Certified bond orders and spin correlations of o-xylylene in the Hubbard model

The molecule is C₈H₈, with the SMILES C=C1C=CC=CC1=C. Its eight carbons, numbered in that order, have one π orbital each, and the eight bonds are 1–2–…–8 and 2–7. The Hamiltonian is H = −t Σ hᵢⱼ + U Σ nᵢ↑nᵢ↓, where hᵢⱼ = Σσ (c†ᵢσ cⱼσ + h.c.) hops along a bond. Here t = 1 and U = 1, so energies are in units of t.

Consider the lowest state of this finite lattice model with eight π electrons and total spin S = Sᶻ = 0, or the equal mixture if there are several. We bound its expectation values of 11 local operators X, such as h₃₄, n₁↑n₁↓ and S₁·S₂. A bond's order is ⟨hᵢⱼ⟩/2.

Bounds are rounded outwards (lower ones down, upper ones up). Ratios and percentages come from the printed numbers.

The Hückel levels are ±2.194, ±1.295, ±1.194 and ±0.295, so eight free electrons close a shell below a gap of 0.590. Atom by atom, the frontier orbitals are (0.54, 0.16, −0.34, −0.26, 0.26, 0.34, −0.16, −0.54) at −0.295 and (0.54, −0.16, −0.34, 0.26, 0.26, −0.34, −0.16, 0.54) at 0.295. A Lanczos vector of spin 0 over 4900 determinants shows that the lowest singlet has ⟨H⟩ ≤ −8.1322, against −7.9539 for the best determinant found, a correlation energy of 0.1783. So that singlet's ⟨X⟩ lies between the least and greatest values over all moments that obey its ceiling on ⟨H⟩, make ⟨A†B⟩ a positive semidefinite matrix, and have ⟨A†Z⟩ = 0 for Z = Σnᵢ − 8 and the total Sᶻ and S⁺. They are also invariant under spin rotations, particle–hole conjugation and the symmetry (1↔8, 2↔7, 3↔6, 4↔5). A and B run over 1, cᵢσ, nᵢ, nᵢ↑nᵢ↓, cᵢ↑cᵢ↓ and the spins Sᵢ and the families below, together with adjoints, spin-rotated images and i ↔ j.

level | added | moments | ⟨H⟩ ≥ | room under the ceiling | room/correlation energy | seconds for all X
1 | nᵢ↓cᵢ↑ on the 8 atoms | 100 | −8.2654 | 0.1332 | 75% | 2.0
2 | Sᶻᵢcⱼ↑ + S⁻ᵢcⱼ↓ on the 8 bonds; Sᶻᵢcₖ↑ + S⁻ᵢcₖ↓ on the 10 pairs i, k two bonds apart | 341 | −8.1591 | 0.0269 | 15% | 5.6
3 | c†ᵢσ cⱼσ′ and cᵢσ cⱼσ′ on the 8 bonds; nᵢcⱼ↑ on the 8 bonds; c†ⱼ↓cᵢ↑cᵢ↓ on the 8 bonds | 753 | −8.1455 | 0.0133 | 7.5% | 24
4 | stationarity conditions, ⟨[H, A†B]⟩ = 0, true of any eigenstate, for A and B of the form cᵢ↑ or nᵢ↓cᵢ↑ | 753 | −8.1438 | 0.0116 | 6.5% | 24

Each end of each interval on ⟨X⟩ has its own verified certificate.

X | free electrons | level 1 | level 2 | level 3 | level 4 | symmetry-averaged trial state
h₁₂ | 1.550 | [1.09, 1.73] | [1.32, 1.62] | [1.376, 1.579] | [1.455, 1.525] | 1.496
h₂₃ | 0.953 | [0.65, 1.30] | [0.81, 1.11] | [0.854, 1.062] | [0.930, 0.979] | 0.948
h₂₇ | 0.775 | [0.37, 1.18] | [0.60, 0.98] | [0.664, 0.923] | [0.757, 0.812] | 0.789
h₃₄ | 1.550 | [1.09, 1.73] | [1.36, 1.63] | [1.413, 1.597] | [1.479, 1.539] | 1.519
h₄₅ | 1.073 | [0.64, 1.52] | [0.86, 1.27] | [0.924, 1.205] | [1.029, 1.105] | 1.064
h₃₄ − h₂₇ | 0.775 | [0.16, 1.15] | [0.49, 0.93] | [0.562, 0.868] | [0.683, 0.768] | 0.730
n₁↑n₁↓ | 0.250 | [0.057, 0.242] | [0.135, 0.212] | [0.1489, 0.2025] | [0.1670, 0.1918] | 0.1810
n₂↑n₂↓ | 0.250 | [0.150, 0.282] | [0.193, 0.241] | [0.2013, 0.2348] | [0.2148, 0.2238] | 0.2194
S₁·S₂ | −0.225 | [−0.58, 0.58] | [−0.332, −0.214] | [−0.3148, −0.2327] | [−0.2874, −0.2660] | −0.2755
S₁·S₇ | 0.000 | [−0.58, 0.58] | [−0.027, 0.061] | [−0.008, 0.050] | [−0.004, 0.046] | 0.024
S₂·S₇ | −0.056 | [−0.53, 0.53] | [−0.130, −0.019] | [−0.111, −0.036] | [−0.093, −0.047] | −0.071

Level 1 proves that bond 3–4 has a higher order than 2–7 and that the interaction lowers ⟨n₁↑n₁↓⟩. Level 2 proves that the interaction lowers ⟨n₂↑n₂↓⟩. Level 3 proves that the interaction lowers ⟨S₁·S₂⟩. No level proves that the spins on atoms 1 and 7 are ferromagnetically correlated, as in the trial state. Subtracting level 4's intervals of h₃₄ and h₂₇ would give [0.667, 0.782], 1.35 times as wide as bounding the difference itself. Stationarity narrows the intervals by 14% for S₁·S₇ up to 79% for h₂₇.

A worse trial state raises the ceiling. At level 3 the interval for h₂₇ then grows like this:

ceiling raised by | room | interval | width/√room
0 | 0.0133 | [0.664, 0.923] | 2.2
0.01 | 0.0233 | [0.621, 0.963] | 2.2
0.04 | 0.0533 | [0.529, 1.046] | 2.2
0.2 | 0.2133 | [0.253, 1.279] | 2.2

From the first row to the third, the width goes as the room to the power 0.50, near the ½ expected if the least energy at fixed ⟨X⟩ is quadratic in ⟨X⟩.